The one-dimensional exponential model of Li–H

Four electrons on a continuous line repel by w(r) = exp(−r/2), in atomic units. Fixed nuclei of charges 3 and 1 at x = −1.25 and 1.25 attract each with v(x) = −3 exp(−|x + 1.25|/2) − exp(−|x − 1.25|/2). E is the lowest singlet. Nuclear repulsion is not included.

Bounds, including those on v, orbital energies and Onsager's cost, are rounded outwards (lower ones down, upper ones up). Gaps and the percentage recovered come from the printed numbers.

Cutting the line at ±14 with Neumann conditions can only lower E, and v ≥ −0.006 outside. With one, two, three or four electrons out there, their repulsion dropped and the rest bounded as below, the energy is at least −4.864 − 0.006 = −4.870, −4.108 − 2 × 0.006 = −4.120, −2.390 − 3 × 0.006 = −2.408 or −4 × 0.006 = −0.024. So a lower bound for |x| < 14 holds on the whole line, up to −4.870.

At the nuclei, v(−1.25) = −3 − exp(−1.25) = −3.287 and v(1.25) = −3 exp(−1.25) − 1 = −1.860. Inside the cuts, orbitals 1 to 6 have energies of at least −2.390, −1.545, −1.031, −0.603, −0.312, −0.130. Dropping w gives E ≥ −2 × 2.390 − 2 × 1.545 = −7.870.

Onsager: w is positive definite, so the four electrons with countercharges 1.9 and 0.9 at −1.25 and 1.25 have energy ≥ 0, self-terms included. In place of their repulsion, v becomes −1.1 exp(−|x + 1.25|/2) − 0.1 exp(−|x − 1.25|/2), at a cost of ½(4 + 1.9² + 0.9²)w(0) + 1.71w(2.5) ≤ 4.700. The new levels inside the cuts give E ≥ −2 × 0.683 − 2 × 0.258 − 4.700 = −6.582, recovering 48% of w's effect (about 2.71).

A preliminary trial state gives E ≤ −5.15. Bazley's inequality w ≥ P[P(w + c)⁻¹P]⁻¹P − c holds for any projection P and shift c > 0. If P keeps the orbital products with energy under the cutoff −5.15 + 6c, all others stay at or above −5.15, and a finite matrix gives the bound. Projected singly, the pairs in the orbitals (1,1,2,2), even or odd under exchange, would trade means for harmonic means:
pair | number | ⟨w⟩ | 1/⟨1/(w + 0.02)⟩ − 0.02
(1,1) even | 1 | 0.694 | 0.627
(1,2) odd | 3 | 0.487 − 0.082 ≈ 0.405 | 0.339
(1,2) even | 1 | 0.487 + 0.082 ≈ 0.569 | 0.456
(2,2) even | 1 | 0.517 | 0.352
First order is about −7.870 + 0.694 + 3 × 0.405 + 0.569 + 0.517 ≈ −4.875. The cutoff −5.03 keeps 64 singlets and gives −5.194. The best trial state's main configurations in the first eight orbitals have these uncertified weights.
orbitals | energy | in that matrix's lowest state | in the best trial state
(1,1,2,2) | −2 × 2.390 − 2 × 1.545 = −7.870 | 0.6816 | 0.6711
(1,1,2,4) | −2 × 2.390 − 1.545 − 0.603 = −6.928 | 0.2113 | 0.2159
(1,2,2,3) | −2.390 − 2 × 1.545 − 1.031 = −6.511 | 0.0349 | 0.0372
(1,1,2,3) | −2 × 2.390 − 1.545 − 1.031 = −7.356 | 0.0306 | 0.0301
(1,1,3,3) | −2 × 2.390 − 2 × 1.031 = −6.842 | 0.0198 | 0.0204
(1,1,4,4) | −2 × 2.390 − 2 × 0.603 = −5.986 | 0.0047 | 0.0052
(1,1,2,6) | −2 × 2.390 − 1.545 − 0.130 = −6.455 | 0.0043 | 0.0040
all others | – | 0.0128 | 0.0161

Rayleigh–Ritz with walls at ±14 gives upper bounds, and gaps are relative to w's effect, 2.71.
c | cutoff | Neumann states | lower | upper | gap | time
0.02 | −5.03 | 64 | −5.194 | −5.152 | 1.5% | 60 ms
0.15 | −4.25 | 166 | −5.175 | −5.155 | 0.74% | 0.11 s
0.3 | −3.35 | 425 | −5.1664 | −5.1572 | 0.34% | 0.20 s
0.5 | −2.15 | 1253 | −5.1626 | −5.1578 | 0.18% | 0.90 s
So −5.1626 ≤ E ≤ −5.1578. The trial state has ⟨Σw⟩ ≈ 2.37 and largest natural occupations 1.993, 1.929, 0.064, 0.011, with 2.44 and 1.56 electrons nearest to x = −1.25 and 1.25.

Moving the two nuclei gives:
distance | nuclear repulsion | that plus E
1.5 | 3w(1.5) = 1.4171 | [−4.120, −4.109]
2 | 3w(2) = 1.1036 | [−4.2464, −4.2367]
2.5 | 3w(2.5) = 0.85951 | [−4.3031, −4.2982]
3 | 3w(3) = 0.6694 | [−4.3276, −4.3185]
4 | 3w(4) = 0.4060 | [−4.3161, −4.3072]
So along this path the total has a local minimum between 2.5 and 4.